A waveguide of width 3 with one bulge

x | 0 | 4 | 5 | 9 | 15 | 16 | 19 | 23
ceiling | 3 | −1 | −3 | −3 | −3 | −3 | −4 | −6
floor | 0 | −2 | −4 | −4 | −6 | −8 | −7 | −9

Two hard walls run straight between these heights, and level beyond them. Bound the eigenvalues λₙ of −∇² below the continuum.

Bounds are rounded outwards (lower ones down, upper ones up). Gaps and percentages come from the printed numbers.

The continuum's edge is π²/9 = 1.096623. A cross-section of width w costs at least V = π²/w², so the lowest level of −f″ + Vf is a lower bound. Trial states f(x) times the local transverse ground state instead see W = V + (π²(a² + ab + b²)/3 + (a − b)²/4)/w², where a and b are the floor's and ceiling's slopes. So every level of −f″ + Wf is an upper bound (Born–Huang).

x | w | a, b | Ww²
0 to 4 | 3 to 1 | −1/2, −1 | 19π²/12 + 1/16 = 15.69
4 to 5 | 1 | −2, −2 | 5π² = 49.35
5 to 9 | 1 | 0, 0 | π² = 9.870
9 to 15 | 1 to 3 | −1/3, 0 | 28π²/27 + 1/36 = 10.26
15 to 16 | 3 to 5 | −2, 0 | 7π²/3 + 1 = 24.03
16 to 19 | 5 to 3 | 1/3, −1/3 | 28π²/27 + 1/9 = 10.35
19 to 23 | 3 | −1/2, −1/2 | 5π²/4 = 12.34

At the energy edge − κ², the solution that decays on the left starts with f′/f = κ. By Sturm, a level lies lower exactly if f has a node or ends with f′/f < −κ. In unit steps, integrate with each step's least V at κ = 0.63, and with its largest W at κ = 0. The integration carries unrounded values.

to x | w there | least V | f′/f | largest W | f′/f
1 | 5/2 | 1.097 | 0.630 | 2.510 | 0.987
2 | 2 | 1.579 | 0.883 | 3.922 | 1.651
3 | 3/2 | 2.467 | 1.292 | 6.973 | 2.417
4 | 1 | 4.386 | 1.904 | 15.689 | 3.819
5 | 1 | 9.870 | 3.025 | 49.348 | 6.9
6 | 1 | 9.870 | 3.028 | 9.870 | 2.968
7 | 1 | 9.870 | 3.028 | 9.870 | 2.962
8 | 1 | 9.870 | 3.028 | 9.870 | 2.962
9 | 1 | 9.870 | 3.028 | 9.870 | 2.962
10 | 4/3 | 5.552 | 2.211 | 10.263 | 3.027
11 | 5/3 | 3.553 | 1.705 | 5.773 | 2.172
12 | 2 | 2.467 | 1.353 | 3.695 | 1.631
13 | 7/3 | 1.813 | 1.087 | 2.566 | 1.244
14 | 8/3 | 1.388 | 0.873 | 1.885 | 0.940
15 | 3 | 1.097 | 0.691 | 1.443 | 0.678
16 | 5 | 0.395 | 0.198 | 2.670 | 1.195
17 | 13/3 | 0.395 | −0.117 | 0.551 | 0.211
18 | 11/3 | 0.526 | −0.344 | 0.770 | −0.127
19 | 3 | 0.734 | −0.470 | 1.150 | −0.085
20 | 3 | 1.097 | −0.204 | 1.371 | 0.180
21 | 3 | 1.097 | 0.180 | 1.371 | 0.371
22 | 3 | 1.097 | 0.459 | 1.371 | 0.464
23 | 3 | 1.097 | 0.576 | 1.371 | 0.502

The first ends above −0.63 with no node, so no level is below 0.6997. The second fails to show binding. These and finer steps give these levels, where with V only the first is a bound:

step | levels with V | with W
1 | 0.7115 | unbound
1/4 | 0.7865 | 1.0229
1/32 | 0.8140 | 0.9854

Cutting off a lead 1.5 widths down with a Robin wall of coefficient κ leaves a tail that costs at least its threshold minus κ². So λₙ is at least the smaller of that and the cut region's n-th level, which finite elements bound by Lehmann–Goerisch. The same functions, with tails that decay at the rate κ, give upper bounds. Binding is the edge minus the upper bound.

n | κ | lower | upper | binding/edge | gap/binding
1 | 0.4084 | 0.929742 | 0.929749 | 15.2% | 0.0042%

Neumann cuts at x = 0 and 23 leave level 2 at or above 1.383, so exactly one level lies below the edge. Of the binding energy of λ₁, in steps of 1/32, V gives 169%, and W gives 67%.